Boundary terms in a cluster bound for the ionic Hubbard model on the honeycomb lattice at n = 1

Spin-½ electrons move on an infinite two-dimensional lattice with sites A and B in each cell. Each cell's bonds, with the far end's cell offset in brackets, are A–B, B–A(1,0), B–A(0,1). Each site has three bonds.

  H = −Σ_bonds t T_ij + Σ_sites [(U/2) q_i² + ε q_i],

with T_ij = Σ_σ (c†_iσ c_jσ + h.c.) and q_i = n_i − 1. Here t = 1 and U = 4; ε = 2 on A; ε = −2 on B. There is n = 1 electron per site, and e is the ground-state energy per site.

Take the cluster A00 B00 A01 B01 A10, with sites numbered 1 to 5 in that order. Sites are named by position, so B10 is site B of cell (1,0). Which equalities between the means of equivalent operators raise its lower bound on e most, once the weights of H's own terms are optimized?

Bounds are rounded outwards (lower ones down, upper ones up). Gaps and percentages come from the printed numbers.

Averaging a ground state over the lattice's symmetries keeps its energy and gives equivalent terms equal means. So if a cluster operator h has the same total coefficient, for each type of term, as one cell of H − μ Σ q_i, then 2e = ⟨h⟩, which is at least the lowest level λ of h over all sectors of particle number and Sᶻ. Each bound has its own best μ, and a cluster's means refer to a mixture of the lowest states of h with the right density. The cluster has the bonds 12 23 25 34. Equal weights give
  h = −0.75(T_12 + T_23 + T_25 + T_34) + (2/3)(q_1² + q_3² + q_5²) + (q_2² + q_4²) + (2/3)(q_1 + q_3 + q_5) − (q_2 + q_4) − μ[(1/3)(q_1 + q_3 + q_5) + 0.5(q_2 + q_4)],
and e ≥ −1.5824 at μ ≈ 0.40. The largest sector has 100 states. Some of the means that should agree are (uncertified)
  q_1 −0.418, q_3 −0.393, q_5 −0.418;
  q_2² 0.480, q_4² 0.515;
  q_2 0.352, q_4 0.467;
  T_12 1.157, T_23 0.740, T_25 1.157, T_34 1.582.
The optimized weights, at μ = 0.37, round to
  h = −1.98(T_12 + T_25)/2 − T_23 − 0.02 T_34 + 1.28(q_1² + q_5²)/2 + 0.72 q_3² + 2.02 q_2² − 0.02 q_4² + 1.07(q_1 + q_5)/2 + 0.56 q_3 − 2.37 q_2.
With 0, 1, 2, … electrons the lowest levels are about 4.74, −0.26, −2.725, −2.765, −2.761, −2.761, −2.756, −2.02, −1.01, 0.94, 3.26. The proved minimum gives e ≥ −2.7647/2 ≥ −1.3824. A separate certificate, not shown, has less rounded coefficients, and its own minimum over all particle numbers gives −1.3782.

Upper bounds come from trial states. Uncorrelated sites, filled at random so as to minimize just the on-site terms, have energy 0. A Hartree–Fock state with no appreciable local spins and about equal densities on equivalent sites gives e ≤ −1.1565. Separate strips holding 11/12 of the bonds, in matrix-product states of bond dimension 120, give e ≤ −1.1464. A gap is the distance from a lower bound to −1.1565, relative to the energy 1.1565 gained over the uncorrelated sites.

If operators F and G are equivalent in the lattice, a multiple of F − G may be added to h, and the best one forces ⟨F⟩ = ⟨G⟩. We write S_i for the spin at i, P_ij = c†_i↑ c†_i↓ c_j↓ c_j↑ + h.c., X_ij = Σ_σ (c†_iσ c_jσ + h.c.)(n_i,−σ − ½), Y_ij = Σ_σ (c†_iσ c_jσ + h.c.)(n_i,−σ − n_j,−σ)², S_ij = ½ c†_i σ c_j + h.c. (σ being the Pauli matrices) and R_kij = c†_k↑ c†_k↓ (c_i↓ c_j↑ + c_j↓ c_i↑) + h.c. For the five types of operator whose means disagree most, among simple ones on up to three orbitals, imposing just the most violated relation gives
  X_43 − X_21, with mean 0.188: e ≥ −1.3745;
  X_12 − X_34, with mean 0.137: e ≥ −1.3697;
  Y_34 − Y_12, with mean 0.115: e ≥ −1.3750;
  S_1·S_2 − S_3·S_4, with mean 0.080: e ≥ −1.3748;
  P_12 − P_34, with mean 0.074: e ≥ −1.3744.
Each step below makes such trials and keeps the best, reoptimizing all coefficients. An arrow is a translation, and ~ another symmetry.
step | F | G | their sites | ⟨F⟩, ⟨G⟩ before | both after | lower bound | its rise as a share of the starting gap
1 | X_12 | X_34 | A00 B00 → A01 B01 | −0.262, −0.399 | −0.270 | −1.3697 | 3.8%
2 | S_2·S_5 | S_3·S_4 | B00 A10 ~ A01 B01 | −0.139, −0.254 | −0.142 | −1.3642 | 2.5%
3 | X_52 | X_32 | A10 B00 ~ A01 B00 | −0.252, −0.291 | −0.273 | −1.3604 | 1.7%
4 | X_21 | X_23 | B00 A00 ~ B00 A01 | 0.278, 0.256 | 0.266 | −1.3595 | 0.4%
5 | P_34 | P_25 | A01 B01 ~ B00 A10 | 0.094, 0.075 | 0.082 | −1.3587 | 0.4%
6 | X_15 | X_35 | A00 A10 ~ A01 A10 | 0.058, 0.022 | 0.034 | −1.3585 | 0.1%
7 | X_32 | X_12 | A01 B00 ~ A00 B00 | −0.275, −0.291 | −0.280 | −1.3579 | 0.3%
8 | q_3² T_12 | q_5² T_23 | A01 A00 B00 ~ A10 B00 A01 | 0.468, 0.447 | 0.457 | −1.3578 | 0.05%
9 | q_2² T_15 | q_2² T_35 | B00 A00 A10 ~ B00 A01 A10 | −0.126, −0.149 | −0.137 | −1.3577 | 0.05%
10 | S_5·S_13 | S_3·S_15 | A10 A00 A01 ~ A01 A00 A10 | 0.022, 0.006 | 0.014 | −1.3574 | 0.1%
11 | X_13 | X_31 | A00 A01 ~ A01 A00 | 0.043, 0.025 | 0.025 | −1.3572 | 0.1%
12 | R_234 | R_423 | B00 A01 B01 ~ B01 B00 A01 | 0.015, −0.001 | 0.009 | −1.3570 | 0.1%
13 | X_25 | X_43 | B00 A10 ~ B01 A01 | 0.268, 0.252 | 0.266 | −1.3567 | 0.1%
14 | Y_34 | Y_12 | A01 B01 → A00 B00 | 0.796, 0.777 | 0.784 | −1.3563 | 0.2%
15 | Y_15 | Y_13 | A00 A10 ~ A00 A01 | 0.043, 0.017 | 0.033 | −1.3561 | 0.1%

At step 3 the largest mismatch, 0.054 between Y_34 and Y_25, would have gained 0.0011, against 0.0038 for the one kept.

Optimizing the weights of H's terms imposes 9 relations and gives −1.3782. Whole families add to that:
family | more relations | lower bound | share of that gap closed
+ X_ij | 12 | −1.3642 | 6.3%
+ P_ij | 5 | −1.3740 | 1.9%
+ S_i·S_j | 5 | −1.3742 | 1.8%
+ q_i q_j² | 12 | −1.3745 | 1.7%
+ Y_ij | 5 | −1.3748 | 1.5%
+ q_k² S_i·S_j | 10 | −1.3754 | 1.3%
+ q_i² q_j² | 5 | −1.3756 | 1.2%
+ q_k S_i·S_j | 10 | −1.3757 | 1.1%
+ q_i q_j | 5 | −1.3774 | 0.4%
+ q_k² T_ij | 10 | −1.3777 | 0.2%
+ q_k T_ij | 10 | −1.3777 | 0.2%
+ the families on up to two orbitals together | 51 | −1.3561 | 10%
+ the families on up to three orbitals together | 113 | −1.3546 | 11%
The first eight families' largest mismatches at the optimized weights are X_43 0.447 against X_21 0.259; P_12 0.091 against P_34 0.017; S_1·S_2 −0.146 against S_3·S_4 −0.226; q_4 q_3² 0.311 against q_2 q_3² 0.243; Y_34 0.904 against Y_12 0.789; q_4² S_2·S_3 −0.070 against q_2² S_3·S_4 −0.107; q_3² q_4² 0.333 against q_2² q_3² 0.278; q_4 S_2·S_3 −0.057 against q_2 S_3·S_4 −0.087.
The families S_k·S_ij, T_ij, R_kij and q_k q_i q_j, with 24 relations in all, gain next to nothing alone and have no row. The last row took 14 s from a warm start, and the 15 chosen relations reach 94% of its gain over their starting point.

The gap 0.1981 of the best bound splits among the terms of H by the difference of their uncertified means:
term | coefficient per site | mean in the bound | in the best trial state | part of the gap
q_i² on A | 1 | 0.47359 | 0.64836 | 0.175
q_i on A | 1 | −0.41076 | −0.54472 | −0.134
q_i² on B | 1 | 0.49392 | 0.64836 | 0.154
q_i on B | −1 | 0.41076 | 0.54472 | −0.134
T_ij | −1.5 | 1.00036 | 0.90922 | 0.137

Result: −1.3546 ≤ e ≤ −1.1565, a gap of 17%. The lower bound comes from adding the families on up to three orbitals together, by a separate certificate that is not shown.